Traces of powers of H for eight Pauli strings on four qubits

Each site has a spin ½ with Pauli matrices X, Y, Z, and a string is a product of these. From symmetries and four moments of the spectrum, bound the lowest eigenvalue E₀ of
  (a) H = Z₁Z₂ − Z₁Z₃ + 2X₁Y₃ + Z₁Z₄ − 2Z₂X₃ + 2Z₁X₂Y₃ + 2Y₁X₃X₄ + Y₂X₃Z₄
  (b) H = Z₁Z₂ + Z₁Z₃ + X₁Y₃ + Z₁Z₄ + Z₂X₃ + Z₁X₂Y₃ + Y₁X₃X₄ + Y₂X₃Z₄

Bounds are rounded outwards (lower ones down, upper ones up). Percentages come from the rounded numbers as printed.

(a) Let τ be the trace divided by 16, which picks out the constant term. Then τ(H) = 0 and τ(H²) = 1 + 1 + 4 + 1 + 4 + 4 + 4 + 1 = 20. The commuting pairs give
  2(Z₁Z₂)(−Z₁Z₃) = −2Z₂Z₃
  2(Z₁Z₂)(Z₁Z₄) = 2Z₂Z₄
  2(Z₁Z₂)(−2Z₂X₃) = −4Z₁X₃
  2(−Z₁Z₃)(2X₁Y₃) = −4Y₁X₃
  2(−Z₁Z₃)(Z₁Z₄) = −2Z₃Z₄
  2(−Z₁Z₃)(2Y₁X₃X₄) = −4X₁Y₃X₄
  2(2X₁Y₃)(2Y₁X₃X₄) = 8Z₁Z₃X₄
  2(Z₁Z₄)(−2Z₂X₃) = −4Z₁Z₂X₃Z₄
  2(Z₁Z₄)(2Z₁X₂Y₃) = 4X₂Y₃Z₄
  2(Z₁Z₄)(2Y₁X₃X₄) = 4X₁X₃Y₄
  2(Z₁Z₄)(Y₂X₃Z₄) = 2Z₁Y₂X₃
  2(−2Z₂X₃)(2Z₁X₂Y₃) = 8Z₁Y₂Z₃
  2(−2Z₂X₃)(2Y₁X₃X₄) = −8Y₁Z₂X₄
  2(2Z₁X₂Y₃)(2Y₁X₃X₄) = −8X₁X₂Z₃X₄
  2(2Z₁X₂Y₃)(Y₂X₃Z₄) = 4Z₁Z₂Z₃Z₄
so H² = 20 − 2Z₂Z₃ + 2Z₂Z₄ − 4Z₁X₃ − 4Y₁X₃ − 2Z₃Z₄ − 4X₁Y₃X₄ + 8Z₁Z₃X₄ − 4Z₁Z₂X₃Z₄ + 4X₂Y₃Z₄ + 4X₁X₃Y₄ + 2Z₁Y₂X₃ + 8Z₁Y₂Z₃ − 8Y₁Z₂X₄ − 8X₁X₂Z₃X₄ + 4Z₁Z₂Z₃Z₄. Pairing equal strings, τ(H³) = 0 and τ(H⁴) = 20² + 2² + 2² + 4² + 4² + 2² + 4² + 8² + 4² + 4² + 4² + 2² + 8² + 8² + 8² + 4² = 784.

By Samuelson's inequality, a value taken by a fraction w of a list is within √(variance·(1/w − 1)) of its mean. With w = 1/16, E₀ ≥ −√(20·15) = −10√3 ≥ −17.3206.

The same inequality holds for the spectrum of (H − 3/2)². For (H − a)², the mean is τ(H²) + a² and the variance is τ(H⁴) − τ(H²)² − 4aτ(H³) + 4a²τ(H²). Here the mean is 20 + 9/4 = 89/4 and the variance is 784 − 400 + 180 = 564. So (E₀ − 3/2)² ≤ 89/4 + √(564·15) = 89/4 + 6√235, and E₀ ≥ −9.1878.

The best mixed state proportional to (H − b)² has as its energy the lower root of τ(H²)x² − τ(H³)x − τ(H²)². From 20x² − 400 = 0, E₀ ≤ −2√5 ≤ −4.4721. To do better, start from the state with Z₂X₃ = 1, Z₁X₂Y₃ = Y₁X₃X₄ = Z₁Z₄ = −1. With c = cos θ and s = sin θ, U = exp(iθG/2) has U†PU = cP + i·sPG if P anticommutes with G. Apply U in turn for
  G = Y₁X₂, c₁ = 12/13, s₁ = −5/13
  G = X₂Z₄, c₂ = 40/41, s₂ = −9/41
  G = Y₂Y₃, c₃ = 24/25, s₃ = 7/25
Only products of the fixed strings have nonzero means in the starting state, so ⟨Z₁Z₂⟩ = −c₁s₃ = −84/325, ⟨Z₁Z₃⟩ = −s₂s₃ = 63/1025, ⟨X₁Y₃⟩ = s₁ = −5/13, ⟨Z₁Z₄⟩ = −c₁ = −12/13, ⟨Z₂X₃⟩ = c₁c₂ = 480/533, ⟨Z₁X₂Y₃⟩ = −c₁c₃ = −288/325, ⟨Y₁X₃X₄⟩ = −c₂c₃ = −192/205, ⟨Y₂X₃Z₄⟩ = c₁s₂c₃ = −2592/13325. This gives ⟨H⟩ = −84/325 − 63/1025 + 2·(−5/13) − 12/13 − 2·(480/533) + 2·(−288/325) + 2·(−192/205) − 2592/13325 ≤ −7.6533.

Hence −9.1878 ≤ E₀ ≤ −7.6533, a gap of 20% of the trial energy's depth below the spectrum's mean (at 0). Numerically (uncertified) E₀ ≈ −7.8229, so the lower bound has 89% of the slack.

(b) Here τ(H²) = 1 + 1 + 1 + 1 + 1 + 1 + 1 + 1 = 8. The commuting pairs give
  2(Z₁Z₂)(Z₁Z₃) = 2Z₂Z₃
  2(Z₁Z₂)(Z₁Z₄) = 2Z₂Z₄
  2(Z₁Z₂)(Z₂X₃) = 2Z₁X₃
  2(Z₁Z₃)(X₁Y₃) = 2Y₁X₃
  2(Z₁Z₃)(Z₁Z₄) = 2Z₃Z₄
  2(Z₁Z₃)(Y₁X₃X₄) = 2X₁Y₃X₄
  2(X₁Y₃)(Y₁X₃X₄) = 2Z₁Z₃X₄
  2(Z₁Z₄)(Z₂X₃) = 2Z₁Z₂X₃Z₄
  2(Z₁Z₄)(Z₁X₂Y₃) = 2X₂Y₃Z₄
  2(Z₁Z₄)(Y₁X₃X₄) = 2X₁X₃Y₄
  2(Z₁Z₄)(Y₂X₃Z₄) = 2Z₁Y₂X₃
  2(Z₂X₃)(Z₁X₂Y₃) = −2Z₁Y₂Z₃
  2(Z₂X₃)(Y₁X₃X₄) = 2Y₁Z₂X₄
  2(Z₁X₂Y₃)(Y₁X₃X₄) = −2X₁X₂Z₃X₄
  2(Z₁X₂Y₃)(Y₂X₃Z₄) = 2Z₁Z₂Z₃Z₄
so H² = 8 + 2Z₂Z₃ + 2Z₂Z₄ + 2Z₁X₃ + 2Y₁X₃ + 2Z₃Z₄ + 2X₁Y₃X₄ + 2Z₁Z₃X₄ + 2Z₁Z₂X₃Z₄ + 2X₂Y₃Z₄ + 2X₁X₃Y₄ + 2Z₁Y₂X₃ − 2Z₁Y₂Z₃ + 2Y₁Z₂X₄ − 2X₁X₂Z₃X₄ + 2Z₁Z₂Z₃Z₄. Pairing equal strings, τ(H³) = 0 and τ(H⁴) = 8² + 2² + 2² + 2² + 2² + 2² + 2² + 2² + 2² + 2² + 2² + 2² + 2² + 2² + 2² + 2² = 124.

With w = 1/16, E₀ ≥ −√(8·15) = −2√30 ≥ −10.9545.

The same inequality holds for the spectrum of (H − 1)². Here the mean is 8 + 1 = 9 and the variance is 124 − 64 + 32 = 92. So (E₀ − 1)² ≤ 9 + √(92·15) = 9 + 2√345, and E₀ ≥ −5.7933.

From 8x² − 64 = 0, E₀ ≤ −2√2 ≤ −2.8284. To do better, start from the state with Z₂X₃ = Z₁X₂Y₃ = Y₁X₃X₄ = Z₁Z₄ = −1. Apply U in turn for
  G = Y₂Y₃, c₁ = 15/17, s₁ = 8/17
  G = X₂X₃, c₂ = 15/17, s₂ = −8/17
  G = Y₁Y₃Z₄, c₃ = 24/25, s₃ = −7/25
Then ⟨Z₁Z₂⟩ = −s₁c₂c₃ = −576/1445, ⟨Z₁Z₃⟩ = c₁s₂ = −120/289, ⟨X₁Y₃⟩ = s₃ = −7/25, ⟨Z₁Z₄⟩ = −c₃ = −24/25, ⟨Z₂X₃⟩ = −c₂c₃ = −72/85, ⟨Z₁X₂Y₃⟩ = −c₁c₂c₃ = −216/289, ⟨Y₁X₃X₄⟩ = −c₁ = −15/17, ⟨Y₂X₃Z₄⟩ = s₁s₂c₃ = −1536/7225. This gives ⟨H⟩ = −576/1445 − 120/289 − 7/25 − 24/25 − 72/85 − 216/289 − 15/17 − 1536/7225 = −6854/1445 ≤ −4.7432.

Hence −5.7933 ≤ E₀ ≤ −4.7432, a gap of 22% of the trial energy's depth below the spectrum's mean (at 0). Numerically E₀ ≈ −4.7909, so the lower bound has 95% of the slack.